Replacing the long-range repulsion in an 11-dot piece of the triangular lattice by a short-range lower bound

The dots, with one orbital each, lie on a triangular grid:

 1   2
   3       4   5
 6   7   8   9
  10  11

The 17 nearest-neighbour bonds are 1–2–3, 4–5, 6–7–8–9, 10–11, 1–3, 3–6, 3–7, 4–8, 4–9, 5–9, 6–10, 7–10, 7–11 and 8–11. The Hamiltonian is H = −t Σ hᵢⱼ + U Σ nᵢ↑nᵢ↓ + Σ Vᵢⱼnᵢnⱼ, where hᵢⱼ = Σσ (c†ᵢσ cⱼσ + h.c.) hops along a bond. Here t = 1 and U = 6, so energies are in units of t. The last sum has each pair of dots once. At r spacings apart, Vᵢⱼ is 2/r rounded to 0.01.

E₀ is the lowest energy of this finite extended Hubbard model with four electrons. How much of the repulsion can a short-range model keep, while staying below it as an operator?

Bounds are rounded outwards (lower ones down, upper ones up), and the uniform repulsion W is rounded down. Errors come from the printed numbers.

Up to one-body terms the repulsion is ½Σᵢⱼ Vᵢⱼnᵢnⱼ, with Vᵢᵢ = U. Some of its rows are:
dot 1: 6.00, 2.00, 2.00, 0.76, 0.55, 1.15, 1.00, 0.76, 0.58, 0.76, 0.67
dot 2: 2.00, 6.00, 2.00, 1.15, 0.76, 1.00, 1.15, 1.00, 0.76, 0.76, 0.76
dot 3: 2.00, 2.00, 6.00, 1.00, 0.67, 2.00, 2.00, 1.15, 0.76, 1.15, 1.00
dot 4: 0.76, 1.15, 1.00, 6.00, 2.00, 0.76, 1.15, 2.00, 2.00, 0.76, 1.00
dot 5: 0.55, 0.76, 0.67, 2.00, 6.00, 0.55, 0.76, 1.15, 2.00, 0.58, 0.76
dot 6: 1.15, 1.00, 2.00, 0.76, 0.55, 6.00, 2.00, 1.00, 0.67, 2.00, 1.15

Put xᵢ = nᵢ − ρᵢ, with ρ = (0.4, 0.32, 0.35, 0.36, 0.43, 0.33, 0.39, 0.33, 0.41, 0.36, 0.32) rounded from the density of H's numerical ground state and adjusted so that Σxᵢ = 0; all eigenvalues below are on such neutral vectors. If V − W is positive semidefinite on them, dropping ½x·(V − W)x can only lower the energy. This is Onsager's argument, and it leaves the repulsion W and a one-body potential. The simpler model's ground state, tried in the full H, also gives an upper bound. A uniform on-site W can be as large as V's least eigenvalue, 3.222, whose charge pattern is (0.11, 0.07, −0.37, 0.23, −0.21, 0.13, 0.46, −0.56, 0.25, −0.33, 0.21). With W = 3.22, the dropped term's mean in H's numerical ground state is spread over V's eigenvectors as follows.

eigenvalue v | ⟨x²⟩ along it | ½(v − 3.22)⟨x²⟩
3.222 | 0.3469 | 0.0003
3.457 | 0.3333 | 0.039
3.533 | 0.3313 | 0.052
3.861 | 0.3493 | 0.112
3.982 | 0.3371 | 0.128
4.112 | 0.3413 | 0.152
4.632 | 0.2986 | 0.211
5.143 | 0.2391 | 0.230
7.313 | 0.1110 | 0.227
8.445 | 0.0867 | 0.227

A small semidefinite program then chooses, for each of three ranges, a W that is positive semidefinite on neutral vectors and makes that mean nearly least, and V − W ⪰ 0 is checked exactly after rounding. The longest-ranged W is not shown. The table has each entry where some W isn't 0.

dot or pair | V | W on-site | W up to one bond
1 | 6.00 | 3.88 | 5.07
2 | 6.00 | 3.81 | 4.75
3 | 6.00 | 3.19 | 4.61
4 | 6.00 | 3.76 | 4.63
5 | 6.00 | 3.44 | 5.09
6 | 6.00 | 3.57 | 4.18
7 | 6.00 | 3.29 | 4.43
8 | 6.00 | 2.51 | 4.23
9 | 6.00 | 3.88 | 4.59
10 | 6.00 | 3.12 | 4.85
11 | 6.00 | 3.73 | 4.66
1–2 | 2.00 | 0 | 1.08
1–3 | 2.00 | 0 | 0.99
2–3 | 2.00 | 0 | 0.88
3–6 | 2.00 | 0 | 0.59
3–7 | 2.00 | 0 | 0.60
4–5 | 2.00 | 0 | 1.00
4–8 | 2.00 | 0 | 0.63
4–9 | 2.00 | 0 | 0.81
5–9 | 2.00 | 0 | 0.97
6–7 | 2.00 | 0 | 0.53
6–10 | 2.00 | 0 | 0.68
7–8 | 2.00 | 0 | 0.65
7–10 | 2.00 | 0 | 0.76
7–11 | 2.00 | 0 | 0.71
8–9 | 2.00 | 0 | 0.52
8–11 | 2.00 | 0 | 0.61
10–11 | 2.00 | 0 | 0.94

Each interacting model's energy is certified by Cholesky factorization in every spin sector, in about 1 s. The best determinant found, which breaks spin symmetry with |n↑ − n↓| up to 0.43, gives −3.427, which is 0.410 above the last row's upper bound. Errors are measured from that bound, as shares of this correlation energy.

W | largest eigenvalue of V − W | dropped term's mean in H's state | Σ⟨nᵢ↑nᵢ↓⟩ in the simpler model | E₀ ≥ | E₀ ≤ | lower bound's error
none (Hartree) | 8.45 | 5.846 | 0.38 | −10.203 | −2.984 | 1553%
uniform on-site | 5.23 | 1.378 | 0.17 | −5.313 | −3.716 | 360%
on-site | 4.93 | 1.035 | 0.16 | −4.963 | −3.724 | 275%
up to one bond | 1.96 | 0.293 | 0.13 | −4.139 | −3.829 | 74%
up to two bonds | 0.67 | 0.123 | 0.12 | −3.963 | −3.835 | 31%
all of V | 0.00 | 0.000 | 0.12 | −3.838 | −3.837 | –

Cutting V off in the fluctuations x, while keeping the one-body potential, isn't safe. Taking U alone or U and the bonds' Vᵢⱼ as W leaves least eigenvalues of −2.78 and −2.85 in V − W, and gives energies of about −1.451 and −3.632, both above E₀.